Is there a gap in the truncated ν = 1/3 Haldane pseudopotential on a thin cylinder?

Spinless fermions fill an infinite row of Landau orbitals, at any filling, with H = Σ(nᵢnᵢ₊₂ + κqᵢ†qᵢ), qᵢ = cᵢ₊₁cᵢ₊₂ − λcᵢcᵢ₊₃, κ = 4 and λ = 2. Each nᵢnᵢ₊₂ is shared equally by the two four-site terms that contain it. In occupation numbers H = Σhᵢ, where hᵢ acts on 4 consecutive sites as 20P₁ + (1/2)P₂ + (9/2)P₃ + (33/2)P₄ + 21P₅, with orthogonal projectors on
P₁: |0110⟩ − 2|1001⟩
P₂: the span of |0101⟩, |1010⟩
P₃: the span of |0111⟩, |1110⟩
P₄: the span of |1011⟩, |1101⟩
P₅: |1111⟩
Bound Δ, the infimum of the positive spectrum over all finite defects and domain walls between zero-energy states.

Lower bounds on the levels εₘ are rounded down.

The moves conserve the count N(1). Up to period 3, the repeating pattern on which no term acts is 0.

Upper bounds. H maps a finite defect in such patterns only to other shapes and positions of it, and any positive level among these is at least Δ. A search of hundreds of defects for low levels gave these examples:
- …000 110111 000… and …000 1001111 000… form a closed class, which stays in place. On it H = [[46,−8], [−8,46]]. Here the lowest level is 38.
- …000 11 000… and …000 1001 000… form a closed class, which stays in place. On it H = [[4,−8], [−8,16]]. Here there is 1 zero mode, and the next level is 20.
- …000 101 000… cannot move. On it H = 1.

On 5 sites, h₁+h₂ splits the strings on which it acts into connected classes:
00101 (and 1 more with this spectrum): 1/2
00110 01001 (and 1 more with this spectrum): [[4,−8], [−8,16]], eigenvalues 0, 20
00111 (and 1 more with this spectrum): 9/2
01010 (and 1 more with this spectrum): 1
01011 (and 1 more with this spectrum): 17
01101 10011 (and 1 more with this spectrum): [[41,−16], [−16,32]]/2, characteristic polynomial 2x² − 73x + 528, eigenvalues (73 − √1105)/4, (73 + √1105)/4
01110: 9
01111 (and 1 more with this spectrum): 51/2
10111 (and 1 more with this spectrum): 21
11011: 33
11111: 42

On 7 sites, h₁+h₂+h₃+h₄ has these lowest classes:
0000101 (and 3 more with this spectrum): 1/2
0000111 (and 3 more with this spectrum): 9/2
0001010 (and 2 more with this spectrum): 1
0001101 0010011 (and 1 more with this spectrum): [[41,−16], [−16,32]]/2, characteristic polynomial 2x² − 73x + 528, eigenvalues (73 − √1105)/4, (73 + √1105)/4
0001110 (and 2 more with this spectrum): 9
0010101 (and 1 more with this spectrum): 3/2
0010110 0011001 0100101 (and 1 more with this spectrum): [[42,−16,0], [−16,40,−16], [0,−16,33]]/2, characteristic polynomial 2x³ − 115x² + 1937x − 9060, eigenvalues 7.80, 18.8, 30.9
0011010 0100110 0101001 (and 1 more with this spectrum): [[21,−8,0], [−8,20,−8], [0,−8,17]], characteristic polynomial x³ − 58x² + 989x − 4708, eigenvalues 7.98, 19.0, 31.0
0101010 (and 1 more with this spectrum): 2
0110001 1000110 1001001: [[4,0,−8], [0,4,−8], [−8,−8,32]], eigenvalues 0, 4, 36
0110101 1001101 1010011 (and 1 more with this spectrum): [[43,−16,0], [−16,73,−16], [0,−16,33]]/2, characteristic polynomial 8x³ − 596x² + 12910x − 84131, eigenvalues 12.6, 19.7, 42.1

Lower bounds. Let εₘ be the least nonzero level of m consecutive terms with open ends. Terms more than 3 apart commute, so their products are ≥ 0, and ‖h‖ ≤ 21. Squaring the block and adding its translates, as Knabe did, then gives Δ ≥ (mεₘ − 3² × 21)/(m − 3), which no length below makes positive. A semidefinite program also looks for a γ for which H² − γH splits into positive m-term pieces and positive distant products, so Δ ≥ γ.
m | largest matrix | εₘ ≥ | in the class of | unknowns in the program | γ | seconds
4 | 3 | 1/2 | 0000101 | 58 | fails (≈ −12) | 0.06
5 | 6 | 1/2 | 00000101 | 138 | fails (≈ −12) | 0.1
6 | 6 | 1/2 | 000000101 | 327 | fails (≈ −12) | 0.2
7 | 10 | 0.499999 | 0000000101 | 760 | fails (≈ −0.75) | 0.6
8 | 10 | 0.499999 | 00000000101 | 1756 | fails (≈ −0.75) | 2
9 | 20 | 0.499999 | 000000000101 | – | not run | 0.9

So Δ ≤ 1, and none of these lower bounds is positive.